Twelve spin-½ electrons on Haldane's sphere at 2l = 9 with V₀, V₁ and V₂ repulsion, total spin 0

N = 12 spin-½ electrons share the 10 orbitals of one Landau level on a sphere, a finite shell with l = 9/2. That is one flux quantum above the value 2l = (3/4) N − 1 of the singlet ν = 4/3 state. With n_m the number of pairs of angular momentum 2l − m (spin triplets for odd m, singlets otherwise), and Haldane's pseudopotentials V_m as coefficients,
H = n₀ + n₁ + n₂.
Bound the lowest energy E with total spin S = 0.

After allowing for any numerical error, bounds are rounded outwards (lower ones down, upper ones up), and the certificate's constant down. Gaps come from the printed numbers.

The 10 numbers n_m ≥ 0 sum to 66, of which S(S + 1)/2 + 3N(N − 2)/8 = 45 are triplets. Spread evenly over the pair states they give 29.98, the mean energy of all 13,860 states with S = S_z = 0. The best S = 0 vector in 2,592 occupation states (0.2 s) gives E ≤ 24.21. Gaps to the upper bound are given as shares of the 5.77 gained below that mean.

Minimizing ⟨H⟩ over mean n_m, under conditions that every state obeys, bounds E from below. The rank-k density multipole has the square G_k = 12 + 2 Σ R_k(m) n_m ≥ 0, where the 6j symbol in R_k(m) = 10(−1)^m{9/2 9/2 9−m; 9/2 9/2 k} makes it a polynomial in x = (9 − m)(10 − m)/49.5 − 1: R₁ = x, R₂ = (99 x² + 2 x − 33)/64. The spin density gives G′_k = 36 + 2 (Σ_triplet − 3 Σ_singlet) R_k n_m ≥ 0. The eight holes form h_m = n_m − (1/5) w_m ≥ 0 pairs in a channel of w_m states, so n₀ ≥ 19/5, n₁ ≥ 51/5, n₂ ≥ 3 and so on.
With G₁ alone, the minimum 7.50 has n₀ = 7.5, n₃ = 45 and n₄ = 13.5, where R₁ ≈ 0.818, −0.152, −0.394 and G₁ = 0.
With G₁ and G₂ alone, the minimum 12.26 has n₀ ≈ 12.26, n₃ ≈ 44.02, n₈ ≈ 8.74 and n₉ ≈ 0.977, where R₂ ≈ 0.545, −0.485, 0.879, 1.000 and G₁ = G₂ = 0.
With G₁, …, G₅ alone, the minimum 12.47 has n₀ ≈ 12.47, n₃ ≈ 42.88, n₆ ≈ 1.68, n₇ ≈ 2.12 and n₈ ≈ 6.84, where R₅ ≈ 0.042, −0.121, 0.451, 0.288, −0.394 and G₁ = G₂ = G₅ = 0.
With G₁, …, G₆ alone, the minimum 13.94 has n₀ ≈ 13.95, n₃ ≈ 30.72, n₄ ≈ 5.16, n₅ ≈ 12.36, n₆ ≈ 1.89 and n₉ ≈ 1.92, where R₆ ≈ 0.010, −0.425, 0.121, 0.382, −0.186, 1.000 and G₁ = G₂ = G₅ = G₆ = 0.
Each row gives the bound, and the multipole that its minimum violates most (relative to its constant term), both from unrounded n_m.
conditions | E ≥ | gap | worst multipole | time
G_k, k ≤ 1 | 7.50 | 290% | G₂ = −31 | <1 ms
G_k, k ≤ 2 | 12.26 | 207% | G′₂ = −91 | <1 ms
G_k, k ≤ 3 | 12.26 | 207% | G′₂ = −91 | <1 ms
G_k, k ≤ 4 | 12.26 | 207% | G′₂ = −91 | <1 ms
G_k, k ≤ 5 | 12.47 | 203% | G′₂ = −83 | 1 ms
G_k, k ≤ 6 | 13.94 | 178% | G′₁ = −40 | 2 ms
G_k, k ≤ 8 | 15.94 | 143% | G′₁ = −32 | 2 ms
all G_k, G′_k | 19.46 | 82% | all ≥ 0 | 3 ms
+ holes | 21.33 | 50% | all ≥ 0 | 4 ms

A rounded certificate for the full linear program subtracts
0.3021 G₁ + 0.1591 G₂ + 0.0546 G₅ + 0.0557 G₆ + 0.0216 G₇ + 0.0028 G′₂ + 0.4993 h₁ + 0.6468 h₂ − 0.0139 (triplets − 45)
from H, leaving the constant −0.8103 and pair energies ≥ 0.3353. So E ≥ 66·0.3353 − 0.8103 ≥ 21.31. The best trial state's excess of 2.90 over that sits, by unrounded values, in h₂ (42%), h₁ (22%), G₂ (13%), G₅ (11%) and G₆ (8%), with the other 4% in smaller terms. The unrounded certificate, which isn't printed, proves the stronger 21.33.

For cubic O, O†O + OO† has no three-body part, so it constrains the n_m too. Its positivity for O = a†a†a† (T1: 22 blocks up to 3×3, 40 ms) gives 21.91 (gap 40%). Adding O = a†a†a (T2: 27 blocks up to 10×10, 0.1 s) gives 23.42 (gap 14%). In all, 23.42 ≤ E ≤ 24.21, with the lower bound from the run with T2, whose own certificate isn't printed.

The mean n_m at each optimum, and the structure factor from all the unrounded n_m (uncertified):
m | x | spread evenly | linear program | + T1, T2 | best trial
0 | 0.82 | 7.25 | 8.13 | 8.06 | 7.85
1 | 0.45 | 17.00 | 10.20 | 11.34 | 11.48
2 | 0.13 | 5.73 | 3.00 | 4.03 | 4.86
3 | −0.15 | 13.00 | 22.46 | 18.06 | 17.65
4 | −0.39 | 4.20 | 6.39 | 5.84 | 5.11
5 | −0.60 | 9.00 | 7.61 | 10.68 | 10.68
6 | −0.76 | 2.67 | 2.26 | 2.38 | 2.36
7 | −0.88 | 5.00 | 3.15 | 4.26 | 4.32
8 | −0.96 | 1.15 | 1.22 | 0.70 | 0.81
9 | −1.00 | 1.00 | 1.58 | 0.65 | 0.87
G_k/12 for k = 1, …, 9, linear program: 0, 0, 1.56, 1.69, 0, 0, 0, 0.64, 0.57.
+ T1, T2: 0.00, 0.16, 1.61, 0.96, 0.41, 0.27, 0.28, 0.33, 0.50.
Best trial: 0.00, 0.20, 1.43, 1.00, 0.48, 0.36, 0.23, 0.33, 0.47.

The same conditions, spin by spin:
S | E ≥ | E ≤
0 | 23.42 | 24.21
1 | 23.52 | 25.02
2 | 23.97 | 25.40
3 | 24.67 | 26.31
4 | 25.93 | 27.21
The ground state must have S = 0, 1 or 2. A Zeeman term −B S_z forces S = 4 when B > 2.54, and can't when 0 ≤ B < 0.43.